Two protons and three neutrons in the 0d5/2 shell with pairing and a quadrupole force: bounds on the lowest T = 1/2 level

Two protons and three neutrons occupy one j = 5/2 orbit, a finite basis of 12 states, as in the simplest model of ²¹Ne on a ¹⁶O core. In MeV,
H = −1.5 n₀ − 0.66 n₁ − 0.1 n₂ + 0.41 n₃ + 0.5 n₄ − 0.36 n₅,
where n_J counts the pairs of angular momentum J = 0, …, 5 (isospin 1 for even J, 0 for odd). The pair energies are those of a quadrupole–quadrupole attraction, rounded, with a further 0.5 MeV of attraction for J = 0. Bound E, the lowest of the 24 levels with isospin T = 1/2 and any total spin I.

Bounds are rounded outwards (lower ones down, upper ones up), and the certificate's collected terms down. Gaps and percentages come from the printed numbers.

⟨H⟩ depends only on the mean n_J ≥ 0, so minimizing it under any conditions that every state obeys bounds E from below. There are 5·4/2 = 10 pairs, so E ≥ 10·(−1.5) = −15. Written as a sum over pairs, T² fixes Y = n₀ + n₂ + n₄ at T(T + 1)/2 + 3·5·3/8 = 6. These sum rules give −11.64, at n₀ = 6 and n₁ = 4.

The square of the rank-k multipole operator (k = 1, …, 5) can't be negative. Recoupled into pairs, it is G_k = 5 + 2 Σ R_k(J) n_J ≥ 0, with R_k(J) = −6(−1)^J{5/2 5/2 J; 5/2 5/2 k} (a 6j symbol). The isovector one (k ≥ 1) is G′_k = 15 + 2 (Σ_(J even) − 3 Σ_(J odd)) R_k(J) n_J ≥ 0. The SO(5) quasi-spin Casimir gives n₀ = [(5 − v)(13 − v)/4 + t(t + 1) − 3/4]/6 at seniority v and reduced isospin t. State counting allows (v, t) = (1, 1/2), (3, 3/2), (3, 1/2) and (5, 1/2), with n₀ = 2, 4/3, 5/6 and 0, so n₀ ≤ 2.

Of these 11 inequalities the minimum violates five. Each step imposes the violated one that raises the bound most. Only the closest runners-up are named, and bounds come from the unrounded minima.
1. Imposing n₀ ≤ 2 gives E ≥ −6.04, at n₀ = 2, n₁ = 4 and n₂ = 4. In its place, G₃ (which was −9.5) would give −7.45, G₁ (which was −14) would give −9.32 and G₅ (which was −1.3) would give −10.33.
2. G₁ = 5 − (70 n₀ + 62 n₁ + 46 n₂ + 22 n₃ − 10 n₄ − 50 n₅)/35 is −11.3 there. Imposing G₁ ≥ 0 gives E ≥ −4.98, at n₀ = 2, n₁ ≈ 0.455, n₂ = 4 and n₅ ≈ 3.54. In its place, G′₅ (which was −9.0) would give −5.41.
3. G′₁ = 15 − (70 n₀ − 186 n₁ + 46 n₂ − 66 n₃ − 10 n₄ + 150 n₅)/35 is −7.0 there. Imposing G′₁ ≥ 0 gives E ≥ −4.49, at n₀ = 2, n₁ ≈ 1.004, n₂ ≈ 2.902, n₄ ≈ 1.098 and n₅ ≈ 2.996. In its place, G₅ (which was −1.2) would give −4.59.
Now all 11 hold. For a certificate, subtract the conditions with rounded multipliers, collect terms, and give all 10 pairs the lowest coefficient:
H ≥ H − 1.143 (2 − n₀) − 0.3047 G₁ − 0.07031 G′₁ − 0.8868 (Y − 6)
≥ 0.4566 − 0.4938 n₀ − 0.4939 n₁ − 0.4940 n₂ + 0.4689 n₃ − 0.4940 n₄ − 0.4940 n₅
≥ 0.4566 − 10·0.4940 ≥ −4.49.
Leaving out one group at a time, the linear program falls to −5.41 without the odd-rank G_k, to −5.07 without seniority and to −4.59 without the G′_k, and can spare the even-rank G_k.

Trial states in this sector bound E from above. The one of seniority 1, with n_J ≈ 2.00, 0.57, 1.43, 1.33, 2.57, 2.10, gives E ≤ −2.44. The best T = 1/2 vector in 36 determinants (10 ms), with n_J ≈ 1.76, 0.90, 2.02, 0.64, 2.22, 2.47, gives E ≤ −2.94. The best vector's excess of 1.55 MeV over −4.49 comes from the certificate's terms (multiplier times value in the unrounded state), led by 0.9629·0.635 for n₃ (39%), 0.07031·4.87 for G′₁ (22%), 0.3047·1.00 for G₁ (20%) and 1.143·0.244 for (2 − n₀) (18%). The other 1% is rounding.

For O of the form a†a†a† (T1) or a†a†a (T2), the three-body terms of O†O + OO† ≥ 0 cancel, which leaves 25 matrix conditions on the n_J, of size ≤ 6. Step 3 violates eight, above all T2 at rank 7/2 and isospin 1/2. That one implies −71 n₀ + 224 n₁ − 25 n₂ + 189 n₃ + 36 n₄ − 56 n₅ ≥ 0, where step 3 has −118, and this cut alone gives −4.22. With all 25, a minimum (uncertified) has n_J ≈ 1.97, 1.17, 2.28, 0.16, 1.74, 2.68.
conditions | E ≥ | gap | time
sum rules | −11.64 | 259% | <1 ms
linear program | −4.49 | 46% | 1 ms
+ T1 | −4.07 | 34% | 20 ms
+ T2 | −3.99 | 31% | 40 ms
Gaps to the upper bound are shares of the 3.36 MeV of binding below 0.42, the mean energy of all T = 1/2 states. So −3.99 ≤ E ≤ −2.94 MeV, with the lower bound from the T2 row, whose own certificate isn't printed.

At fixed I, Σ J(J + 1) n_J is fixed too, and each spin gets its own two lower bounds and upper bound. Here are eight of them.
I | levels | linear program | + T1, T2 | E ≤
1/2 | 2 | −3.13 | −2.60 | −1.03
3/2 | 3 | −3.59 | −3.17 | −2.68
5/2 | 4 | −4.18 | −3.63 | −2.94
7/2 | 4 | −2.61 | −2.05 | −1.10
9/2 | 4 | −2.86 | −2.35 | −1.62
11/2 | 3 | −1.91 | −1.33 | −0.44
13/2 | 2 | −1.46 | −0.79 | −0.36
15/2 | 1 | 0.02 | 0.82 | 1.61
The lowest T = 1/2 level lies at or below −2.94. Run on all 9 possible spins, listed or not, the linear program leaves I = 1/2, 3/2 or 5/2 for it, the least bound among the rest being −2.86 at I = 9/2. Adding T1 and T2 leaves I = 3/2 or 5/2, the least bound among the rest being −2.60 at I = 1/2. The least of all the spins' bounds, at I = 5/2, sharpens the result to E ≥ −3.63 MeV.